Three-index conditions on a few orbitals: singlet BeZn, (4e, 8o)

The bond length is set to 2.81 Å. H is the Coulomb Hamiltonian of 4 electrons in the 8 natural orbitals of a ¹A₁ CASSCF/cc-pVDZ solution, with 15 inner orbitals (8 a₁, 1 a₂, 3 b₁, 3 b₂) kept full. This finite model is defined by its integrals in double precision, and its lower bounds say nothing about the continuum.

Orbitals (C2v labels; main atomic weights):
1 (a₁): σ; Zn 4s 81%, Be 2s 17%
2 (a₁): σ*; Be 2s 81%, Zn 4s 16%
3 (a₁): σ; Be 2p 62%, Zn 4p 34%
4 (b₁), 5 (b₂): Be 2pπ
6 (b₁), 7 (b₂): Zn 4pπ
8 (a₁): σ*; Zn 4p 59%, Be 2p 34%

The determinant Φ with occupations |22000000⟩ lies at −1792.4080 hartree. E is H's lowest singlet eigenvalue, in millihartree (mEh) from there, and −E will be called the correlation energy. On which orbitals must T1 and T2′ be imposed to mend the DQG lower bound?

Energy bounds are rounded outwards (lower ones down, upper ones up). The gaps and percentages that follow come from the printed numbers.

⟨H⟩ is linear in the one- and two-electron density matrices (the moments), so its minimum under conditions that every state obeys is a lower bound, here certified in interval arithmetic. The minimizing moments are called the optimum. With annihilators a, occupations n = a†a and their total N, ⟨B†B⟩ ≥ 0 for any linear combination B of monomials aa (D), a†a† (Q) or a†a (G). For aaa (T1) or a†aa (T2), the three-electron terms cancel in ⟨B†B + BB†⟩ ≥ 0. T2′ is ⟨B†B + CC†⟩ ≥ 0, where C is of type a†aa and B adds single annihilators to it. The moments are spin-invariant, and obey the sum rules ⟨X(N − 4)⟩ = ⟨XS_z⟩ = 0 for X = 1 or a†a.

Full CI (104 ¹A₁ functions) gives a state Ψ with the leading weights |22000000⟩ 0.844, |20200000⟩ 0.031, |20020000⟩ 0.022, |20002000⟩ 0.022, |11100001⟩ 0.011, |02000200⟩ 0.0078 and occupations 1.890, 1.786, 0.092, 0.068, 0.068, 0.038, 0.038, 0.021. Ψ proves E ≤ −75.4179 and is numerically exact, so a lower bound's gap to that is its own slack. DQG gives E ≥ −78.98 in 0.3 s, a gap of 3.5621 mEh, or 4.7% of the correlation energy.

Restricted to k orbitals, T1 and T2′ are matrices with one row for each operator, or k(2k² − k + 1) spin-adapted rows. The DQG optimum, with (uncertified) occupations 1.876, 1.775, 0.106, 0.070, 0.070, 0.040, 0.040, 0.023, violates them by over 10⁻⁵ on 1 of the 28 pairs, 23 of the 56 triples and 58 of the 70 quadruples of orbitals. An eigenvalue is the least value of a condition's mean square over B with coefficients of norm 1. Each line below adds the conditions on one of the most violated sets to DQG, or on all sets of a size at once, as separate matrices.
orbitals | rows | lowest eigenvalue | E ≥ | DQG gap closed
{1,3} | 14 | −0.0013 | −78.96 | 0.6%
{1,2,3} | 48 | −0.0051 | −78.81 | 4.8%
{1,3,8} | 48 | −0.0031 | −78.82 | 4.5%
{2,3,8} | 48 | −0.0026 | −78.81 | 4.8%
{1,2,3,8} | 116 | −0.0088 | −77.66 | 37%
{1,2,3,6} | 116 | −0.0052 | −78.80 | 5.1%
{1,2,3,7} | 116 | −0.0052 | −78.80 | 5.1%
{1,2,3,4} | 116 | −0.0051 | −78.79 | 5.3%
all pairs | 392 | – | −78.96 | 0.6%
all triples | 2688 | – | −78.50 | 13%
all quadruples | 8120 | – | −77.47 | 42%

Now grow the best of those quadruples, 1 [σ], 2 [σ*], 3 [σ] and 8 [σ*], by adding each time the orbital that exposes the lowest eigenvalue. The DQG optimum violates T2′ on the set. Take B₁ = a†₈↓a₈↑a₁↑ and B₂ = a†₃↓a₃↑a₁↑ (braces are anticommutators).
rounded mean of | Ψ | DQG
{B₁†, B₁} = n₁↑n₈↑(1−n₈↓) + (1−n₁↑)(1−n₈↑)n₈↓ = n₈↓ + n₁↑n₈↑ − n₁↑n₈↓ − n₈↑n₈↓ | 0.0092 | 0.0082
{B₂†, B₂} = n₁↑n₃↑(1−n₃↓) + (1−n₁↑)(1−n₃↑)n₃↓ | 0.0033 | −0.0004
{B₁†, B₂} = [n₁↑ + (1−n₁↑)]a†₃↓a†₈↑a₈↓a₃↑ = a†₃↓a†₈↑a₈↓a₃↑ | −0.0050 | −0.0035
The last column's −0.0004 for B₂ is already impossible, and the cross term makes it worse. For B = B₁ + 2B₂, ⟨B†B + BB†⟩ = 0.0082 − 4×0.0004 − 4×0.0035 = −0.0074, against 0.0024 in Ψ. With 116 rows on {1,2,3,8} (0.5 s), E ≥ −77.66: 37% of the DQG gap is closed.

Adding orbital 4, 5, 6 or 7 would expose an eigenvalue of −0.0014, −0.0014, −0.00099 or −0.00099, so 4 [Be 2pπ] is next. With 230 rows on {1,2,3,4,8} (0.6 s), E ≥ −77.55: 40% of the DQG gap is closed.

Adding orbital 5, 6 or 7 would expose an eigenvalue of −0.0031, −0.0042 or −0.00068, so 6 [Zn 4pπ] is next. The previous optimum violates T2′ on the enlarged set. Take B₁ = a†₆↓a₄↑a₁↑ and B₂ = a†₄↓a₄↑a₁↑.
rounded mean of | Ψ | optimum
{B₁†, B₁} = n₁↑n₄↑(1−n₆↓) + (1−n₁↑)(1−n₄↑)n₆↓ = n₆↓ + n₁↑n₄↑ − n₁↑n₆↓ − n₄↑n₆↓ | 0.0363 | 0.0337
{B₂†, B₂} = n₁↑n₄↑(1−n₄↓) + (1−n₁↑)(1−n₄↑)n₄↓ | 0.0026 | 0.0025
{B₁†, B₂} = −[n₁↑n₄↑ − (1−n₁↑)(1−n₄↑)]a†₄↓a₆↓ = (1 − n₁↑ − n₄↑)a†₄↓a₆↓ | 0.0088 | 0.0100
In the last column the cross term's size exceeds the Cauchy–Schwarz limit √(0.0337×0.0025) = 0.0092. For B = B₁ − 3B₂, ⟨B†B + BB†⟩ = 0.0337 + 9×0.0025 − 6×0.0100 = −0.0038, against 0.0069 in Ψ. With 402 rows on {1,2,3,4,6,8} (1.2 s), E ≥ −76.995: 56% of the DQG gap is closed.

Adding orbital 5 or 7 would expose an eigenvalue of −0.0030 or −0.0011, so 5 [Be 2pπ] is next. With 644 rows on {1,2,3,4,5,6,8} (2.0 s), E ≥ −76.711: 64% of the DQG gap is closed.

Orbital 7 [Zn 4pπ] comes last. The previous optimum violates T2′ on the enlarged set. Take B₁ = a†₁↓a₇↑a₅↑, B₂ = a†₇↓a₅↑a₁↑ and B₃ = a†₅↓a₅↑a₁↑.
rounded mean of | Ψ | optimum
{B₁†, B₁} = (1−n₁↓)n₅↑n₇↑ + n₁↓(1−n₅↑)(1−n₇↑) = n₁↓ − n₁↓n₅↑ − n₁↓n₇↑ + n₅↑n₇↑ | 0.91468 | 0.91490
{B₂†, B₂} = n₁↑n₅↑(1−n₇↓) + (1−n₁↑)(1−n₅↑)n₇↓ | 0.03626 | 0.03469
{B₃†, B₃} = n₁↑n₅↑(1−n₅↓) + (1−n₁↑)(1−n₅↑)n₅↓ | 0.00259 | 0.00317
{B₁†, B₂} = [n₅↑ + (1−n₅↑)]a†₇↑a†₇↓a₁↓a₁↑ = a†₇↑a†₇↓a₁↓a₁↑ | −0.09179 | −0.09284
{B₁†, B₃} = −[n₅↑ + (1−n₅↑)]a†₅↓a†₇↑a₁↓a₁↑ = −a†₅↓a†₇↑a₁↓a₁↑ | 0.03528 | 0.04445
{B₂†, B₃} = −[n₁↑n₅↑ − (1−n₁↑)(1−n₅↑)]a†₅↓a₇↓ = (1 − n₁↑ − n₅↑)a†₅↓a₇↓ | −0.00877 | −0.01017
For B = B₁ − 6B₂ − 28B₃, the last column gives ⟨B†B + BB†⟩ = 0.91490 + 36×0.03469 + 784×0.00317 + 12×0.09284 − 56×0.04445 − 336×0.01017 = −0.14322, against 0.42968 in Ψ. With 968 rows on {1,2,3,4,5,6,7,8} (3.9 s), E ≥ −75.5189: 97% of the DQG gap is closed, and 0.1010 mEh (0.13% of the correlation energy) is left.

Leaving one orbital out loses part of the full gain, from DQG to T1 and T2′ on all orbitals:
orbital | occupation in Ψ | E ≥ | share of the full gain lost
1 [σ] | 1.890 | −78.13 | 75%
2 [σ*] | 1.786 | −78.31 | 81%
3 [σ] | 0.092 | −77.86 | 68%
4 [Be 2pπ] | 0.068 | −76.811 | 37%
5 [Be 2pπ] | 0.068 | −76.811 | 37%
6 [Zn 4pπ] | 0.038 | −76.711 | 34%
7 [Zn 4pπ] | 0.038 | −76.711 | 34%
8 [σ*] | 0.021 | −77.053 | 44%

So 6 of the 8 orbitals, with 42% of the rows, bring 57% of what all 8 gain.